Quantum bond vibrations in a C₂₆H₁₄ skeleton with seven six-membered rings

In a Su–Schrieffer–Heeger model without Coulomb terms, 26 π electrons in all, each of spin ½, move on 26 carbon atoms, bonded along 1–2–3–4–5–6–1, 3–10–9–8–7–4, 7–26–25–15–16–17–18–19–20–21–22–23–24–11–12–13–14–15, 8–14, 9–11, 12–21, 13–18. The one-electron matrix h has −t on each of the 32 bonds, and each t is the coordinate of its own untruncated oscillator, with the potential (t − 1)²/κ and the quantum ω. In units of an unstrained bond's hopping, κ = 0.6 and ω = 0.2. Enclose the ground energy E, counted from the free oscillators' zero-point energy.

Bounds are rounded outwards (lower ones down, upper ones up), and both terms of a bond's energy are rounded so as to lower it. The tables' gaps come from the printed numbers.

At t = 1, det(x + h) = (x − 1)²(x + 1)²(x²² − 30x²⁰ + 385x¹⁸ − 2778x¹⁶ + 12455x¹⁴ − 36178x¹² + 68819x¹⁰ − 84597x⁸ + 64594x⁶ − 28356x⁴ + 6188x² − 484). The occupied Hückel levels are −2.658, −2.319, −2.118, −1.895, −1.626, −1.492, −1.335, −1.215, −1.000, −1.000, −0.890, −0.625, −0.406, which before rounding give −37.160. A Lewis structure that doubles 1–6, 2–3, 4–5, 7–26, 8–14, 9–10, 11–24, 12–21, 13–18, 15–25, 16–17, 19–20, 22–23, at t = 1.6, gives E ≤ −13·2.6 = −33.8.

At any geometry the electrons' energy is at least −tr|X|, with X = h − μ, and tr|X| ≤ tr(A + XA⁻¹X)/2 for every matrix A > 0. That is quadratic in the t's, so H lies above a set of softened harmonic oscillators. For μ = 0 and a diagonal A, each atom adds −A/2. A bond gains −ct², with c the mean of 1/A on its two atoms, and its ground energy is −c/(1 − κc) + (ω/2)(√(1 − κc) − 1).
A = 2.2, as in McClelland's bound, gives E ≥ −26·1.1 − 32(0.625 + 0.0148) = −49.0736. Better, take A = 2 on the 14 atoms with two bonds and 2.4 on the twelve atoms with three bonds:
eight bonds of type 2–2: c = 1/2, 1 − κc = 7/10, energy −0.7143 − 0.0164
twelve bonds of type 2–3: c = 11/24, 1 − κc = 29/40, energy −0.6322 − 0.0149
twelve bonds of type 3–3: c = 5/12, 1 − κc = 3/4, energy −0.5556 − 0.0134
So E ≥ −(14·2 + 12·2.4)/2 − 8·0.7307 − 12·0.6471 − 12·0.569 = −48.8388.

From above, relaxing the bonds to t = 1 + κp, with p the bond order, moves the levels to −3.53, −3.11, −2.86, −2.57, −2.20, −2.04, −1.82, −1.64, −1.38, −1.35, −1.23, −0.89, −0.61, at an elastic cost of 6.652. From the unrounded levels, that determinant gives E ≤ −43.791, and mixing in states with one phonon and one electron–hole pair gives E ≤ −43.961 (40 ms). The unrounded levels' HOMO–LUMO gap goes from 0.812 to 1.229. The tables give upper minus lower bound relative to the upper bound's gain over Hückel, here 6.801. The choice A = |X|, with μ at the Fermi level, makes the inequality exact at one geometry. At the relaxed one its diagonal is 1.86, 1.79, 2.15, 2.09, 1.81, 1.84, 2.08, 2.08, 2.10, 1.70, 2.09, 2.09, 2.08, 2.09, 2.12, 1.80, 1.80, 2.11, 1.81, 1.79, 2.14, 1.77, 1.87, 1.78, 1.79, 1.81. The first two rows are worked above, and each later bound is a separate certificate with a full matrix A.
A | E ≥ | gap
a number | −49.0736 | 75%
by number of bonds | −48.8388 | 72%
|X| with every t ≈ 1.35 | −44.603 | 9.4%
|X| at the relaxed geometry | −44.489 | 7.8%
optimized (10 ms) | −44.475 | 7.6%

At the relaxed geometry the comparison potential touches the true one and is convex, so for classical nuclei that geometry is the global minimum (to 10⁻⁶ in energy). The optimized A leaves frequencies of 0.70 to 0.87 times ω. Against the determinant it loses 0.684, 1.9% of that in the potential's minimum and 98.1% in zero-point energy, while the phonon admixture gains 0.170. Uncertified:
bonds | Hückel p | relaxed t | mean t in the lower bound
1–2 | 0.72 | 1.44 | 1.43
1–6 | 0.61 | 1.36 | 1.35
2–3 | 0.56 | 1.33 | 1.33
3–4, 12–21 | 0.53 | 1.33 | 1.32
3–10 | 0.54 | 1.31 | 1.32
4–5 | 0.58 | 1.34 | 1.34
4–7 | 0.48 | 1.28 | 1.28
5–6 | 0.71 | 1.43 | 1.42
7–8 | 0.56 | 1.35 | 1.34
7–26 | 0.55 | 1.32 | 1.32
8–9 | 0.49 | 1.29 | 1.29
8–14 | 0.52 | 1.31 | 1.31
9–10 | 0.67 | 1.43 | 1.41
9–11 | 0.42 | 1.23 | 1.24
11–12 | 0.54 | 1.32 | 1.32
11–24 | 0.63 | 1.39 | 1.38
12–13, 13–14 | 0.51 | 1.30 | 1.30
13–18 | 0.55 | 1.35 | 1.33
14–15 | 0.54 | 1.34 | 1.33
15–16, 15–25 | 0.54 | 1.31 | 1.31
16–17, 25–26 | 0.74 | 1.46 | 1.45
17–18 | 0.54 | 1.32 | 1.31
18–19 | 0.52 | 1.30 | 1.30
19–20 | 0.76 | 1.47 | 1.46
20–21 | 0.52 | 1.29 | 1.29
21–22 | 0.58 | 1.35 | 1.34
22–23 | 0.69 | 1.42 | 1.41
23–24 | 0.64 | 1.38 | 1.38

one change | range of relaxed t | E ≥, relaxed A | E ≥, optimized A | E ≤ | gap
ω = 0.03 | as above | −43.897 | −43.896 | −43.819 | 1.2%
ω = 0.3 | as above | −44.837 | −44.808 | −44.034 | 11%
ω = 0.5 | as above | −45.534 | −45.456 | −44.162 | 18%
ω = 1 | as above | −47.277 | −47.002 | −44.416 | 36%
κ = 0.1 | 1.04 to 1.08 | −38.400 | −38.399 | −38.299 | 8.8%
κ = 0.2 | 1.08 to 1.15 | −39.631 | −39.628 | −39.435 | 8.5%
κ = 0.3 | 1.12 to 1.23 | −40.854 | −40.849 | −40.569 | 8.2%
κ = 1.2 | 1.41 to 1.98 | −51.661 | −51.628 | −50.734 | 6.6%
κ = 1.5 | 1.49 to 2.25 | −55.221 | −55.179 | −54.125 | 6.2%